A polyomino of 13 squares in the magnetic field B = 1.5

· ■ · · ·
■ ■ ■ ■ ·
■ ■ ■ ■ ■
· ■ ■ ■ ·

These unit squares have the origin at the picture's lower left corner. Bound the lowest eigenvalue λ₁ of the continuum (−i∇ − A)², with curl A = B and hard walls.

Bounds, including that on |A|, are rounded outwards (lower ones down, upper ones up). Percentages come from the printed bounds.

The flux is 1.5×13/2π = 3.10 quanta. Take A = B(−0.6y + 1.2, 0.4x − 1).

hull corner | A/B | squared
(0, 1) | (0.6, −1) | 1.36
(1, 0) | (1.2, −0.6) | 1.8
(4, 0) | (1.2, 0.6) | 1.8
(5, 1) | (0.6, 1) | 1.36
(5, 2) | (0, 1) | 1
(4, 3) | (−0.6, 0.6) | 0.72
(2, 4) | (−1.2, −0.2) | 1.48
(1, 4) | (−1.2, −0.6) | 1.8
(0, 3) | (−0.6, −1) | 1.36

So |A| ≤ 1.35B, and by the triangle inequality no √λₙ moves faster than 1.35 per unit of B. If the bound so carried for level n exceeds Ritz value n − 1, Lehmann–Goerisch restores tight lower bounds below n. Each step thus spends at least one level. At B = 0, where Lehmann–Goerisch starts the chain from Liu's bound on a higher level, 1.8399 ≤ λ₁ ≤ 1.8401. Each row carries one bound to the next field, checks it against the Ritz value below it, and encloses λ₁ there.

at the old B | new B | carried bound | Ritz | λ₁
λ₂₁ ≥ 27.29 | 0.13 | (√27.29 − 0.1755)² ≥ 25.48 | λ₂₀ ≤ 25.32 | 1.842 to 1.843
λ₂₀ ≥ 25.12 | 0.19 | (√25.12 − 0.081)² ≥ 24.31 | λ₁₉ ≤ 24.08 | 1.846 to 1.847
λ₁₈ ≥ 23.52 | 0.36 | (√23.52 − 0.2295)² ≥ 21.34 | λ₁₇ ≤ 21.20 | 1.861 to 1.863
λ₁₆ ≥ 20.72 | 0.48 | (√20.72 − 0.162)² ≥ 19.27 | λ₁₅ ≤ 19.12 | 1.879 to 1.880
λ₁₅ ≥ 19.05 | 0.5 | (√19.05 − 0.027)² ≥ 18.81 | λ₁₄ ≤ 18.72 | 1.882 to 1.883
λ₁₄ ≥ 18.59 | 0.57 | (√18.59 − 0.0945)² ≥ 17.78 | λ₁₃ ≤ 17.68 | 1.895 to 1.896
λ₁₃ ≥ 17.56 | 0.72 | (√17.56 − 0.2025)² ≥ 15.90 | λ₁₂ ≤ 15.74 | 1.927 to 1.929
λ₁₂ ≥ 15.70 | 0.78 | (√15.70 − 0.081)² ≥ 15.06 | λ₁₁ ≤ 14.94 | 1.943 to 1.944
λ₁₁ ≥ 14.87 | 0.82 | (√14.87 − 0.054)² ≥ 14.45 | λ₁₀ ≤ 14.31 | 1.953 to 1.955
λ₁₀ ≥ 14.22 | 0.96 | (√14.22 − 0.189)² ≥ 12.83 | λ₉ ≤ 12.70 | 1.995 to 1.996
λ₉ ≥ 12.61 | 1.07 | (√12.61 − 0.1485)² ≥ 11.57 | λ₈ ≤ 11.51 | 2.032 to 2.033
λ₈ ≥ 11.41 | 1.09 | (√11.41 − 0.027)² ≥ 11.22 | λ₇ ≤ 11.13 | 2.039 to 2.041
λ₇ ≥ 11.04 | 1.28 | (√11.04 − 0.2565)² ≥ 9.401 | λ₆ ≤ 9.272 | 2.113 to 2.115
λ₆ ≥ 9.185 | 1.45 | (√9.185 − 0.2295)² ≥ 7.846 | λ₅ ≤ 7.785 | 2.189 to 2.190
λ₅ ≥ 7.714 | 1.5 | (√7.714 − 0.0675)² ≥ 7.343 | λ₄ ≤ 6.898 | 2.21303 to 2.21325

After 15 steps with 2056 quintic functions (7.2 s), 2.21303 ≤ λ₁ ≤ 2.21325, a width of 0.059% of the magnetic shift, which is about 2.21325 − 1.8399 = 0.37335. Also 3.514 ≤ λ₂ ≤ 3.516 and 5.304 ≤ λ₃ ≤ 5.306. The Landau bound λ₁ ≥ B reaches 68% of λ₁, and the diamagnetic bound, which is the field-free 1.8399, reaches 83%. Uncertified, the field-free state has the position covariance C ≈ [0.474, −0.069; −0.069, 0.303], so its shift B² det C/tr C ≈ 0.402 in the best linear gauge is 1.08 times the true one.